Casimir inequalities for the spin-½ Heisenberg isosceles triangular tube

Each cell n ∈ ℤ has spins aₙ, bₙ and cₙ of length ½ (ħ = 1), and

H = Σₙ [2 (aₙ·aₙ₊₁ + bₙ·bₙ₊₁ + cₙ·cₙ₊₁) + aₙ·bₙ + bₙ·cₙ + 3 aₙ·cₙ].

Bound the ground-state energy per cell, e, in exact rationals by adding angular momenta.

Bounds and percentage ranges are rounded outwards (lower ends down, upper ends up). The gap and percentages come from the printed bounds.

Averaged over n, let x = ⟨aₙ·aₙ₊₁ + cₙ·cₙ₊₁⟩/2, y = ⟨bₙ·bₙ₊₁⟩, z = ⟨aₙ·bₙ + bₙ·cₙ⟩/2 and u = ⟨aₙ·cₙ⟩, so that e = 4x + 2y + 2z + 3u. A block here is two groups of spins, with one coupling inside each and one between them. The pairs in a group of total length A add up to [A(A + 1) − Σs(s + 1)]/2, and groups of lengths A ≥ B have a scalar product in [−B(A + 1), AB]. A block's lowest level, averaged over its images under the lattice's symmetries, is a linear inequality on the means, and a linear program combines these.

Single bonds give x ≥ −3/4, y ≥ −3/4, z ≥ −3/4 and u ≥ −3/4, so e ≥ −3 − 3/2 − 3/2 − 9/4 = −33/4 = −8.25.

Blocks of three spins:
- a₂·(a₁ + a₃) ≥ −½×(1 + 1), so x ≥ −1/2 (the last optimum had −3/4).
- a₁·(c₁ + a₂) ≥ −½×(1 + 1), so x + u ≥ −1 (was −3/2).
- b₂·(b₁ + b₃) ≥ −½×(1 + 1), so y ≥ −1/2 (was −3/4).
- (a₁ + b₁ + c₁)² ≥ 3/4 (spin ½ or more) puts its three pairs' sum at or above (3/4 − 3×3/4)/2, so 2z + u ≥ −3/4 (was −9/4).
Then e = 2x + 2(x + u) + 2y + (2z + u) ≥ −1 − 2 − 1 − 3/4 = −19/4 = −4.75. An optimal point is x = −1/2, y = −1/2, z = −1/8, u = −1/2.

Blocks of four spins:
- a₂·(a₁ + c₂ + a₃) ≥ −½×(3/2 + 1), so 2x + u ≥ −5/4 (was −3/2).
Then e = 2(2x + u) + 2y + (2z + u) ≥ −5/2 − 1 − 3/4 = −17/4 = −4.25. An optimal point is x = −1/2, y = −1/2, z = −1/4, u = −1/4. Such blocks of five or six gain nothing in x, y, z and u alone.

All two-group blocks of up to six among seven consecutive spins (ordered a₁, b₁, c₁, a₂, …), with 10 unknowns, stay at −17/4.

From above, take products of blocks in which two groups at full length are coupled to their least total spin. The projection theorem gives the moments, and a bond between blocks has their product. Periods of 1, 2 and 3 cells were searched.
- Single spins, repeated every two cells: point a₁, b₂, c₂ up and b₁, c₁, a₂ down. Then x = −1/4, y = −1/4, z = (−2×1/4 + 2×1/4)/4 = 0 and u = −1/4, so e ≤ −9/4 = −2.25.
- Pairs, repeated every two cells: couple a₁ with c₁ to a singlet, so that ⟨a₁·c₁⟩ = −3/4; likewise b₁ with b₂; likewise a₂ with c₂. Then x = 0, y = (−3/4 + 0)/2 = −3/8, z = 0 and u = −3/4, so e ≤ −3.
- Up to four spins, repeated every two cells: couple a₁ + c₂ (spin 1) with c₁ + a₂ (spin 1) to a singlet, so that, for example, ⟨a₁·c₁⟩ = −1/2; couple b₁ with b₂ to a singlet, so that ⟨b₁·b₂⟩ = −3/4. Then x = (−2×1/2 + 2×0)/4 = −1/4, y = (−3/4 + 0)/2 = −3/8, z = 0 and u = −1/2, so e ≤ −13/4 = −3.25.

Numerically, weighted clusters of 13 spins certify e ≥ −3.854 (3 s for the best cluster tried), and a matrix-product state of bond dimension 32 certifies e ≤ −3.732 (2 s). The gap between the rational bounds −17/4 and −13/4 is 1.00, about 27% of |e| ≈ 3.732. By the numerical bounds, the rational lower bound's own error is 39 to 52% of that gap.

The matrix-product state has x = −0.2846, y = −0.4395, z = −0.0203 and u = −0.5581 (uncertified). Its excess over −17/4 is the sum of each inequality's slack times its multiplier:

inequality | slack | multiplier | product
2x + u ≥ −5/4 | 0.1227 | 2 | 0.2454
y ≥ −1/2 | 0.0605 | 2 | 0.1210
2z + u ≥ −3/4 | 0.1513 | 1 | 0.1513

These products, from the rounded means, add up to 0.5177.

With coupling J on the u bonds, e = 4x + 2y + 2z + Ju. Other blocks then matter too:
- a₂·(a₁ + b₂ + a₃) ≥ −½×(3/2 + 1), so 2x + z ≥ −5/4.

J | optimal x, y, z, u | e ≥
0 to 3 | −1/2, −1/2, −1/4, −1/4 | −7/2 − (1/4)J
3 to 8 | −1/4, −1/2, 0, −3/4 | −2 − (3/4)J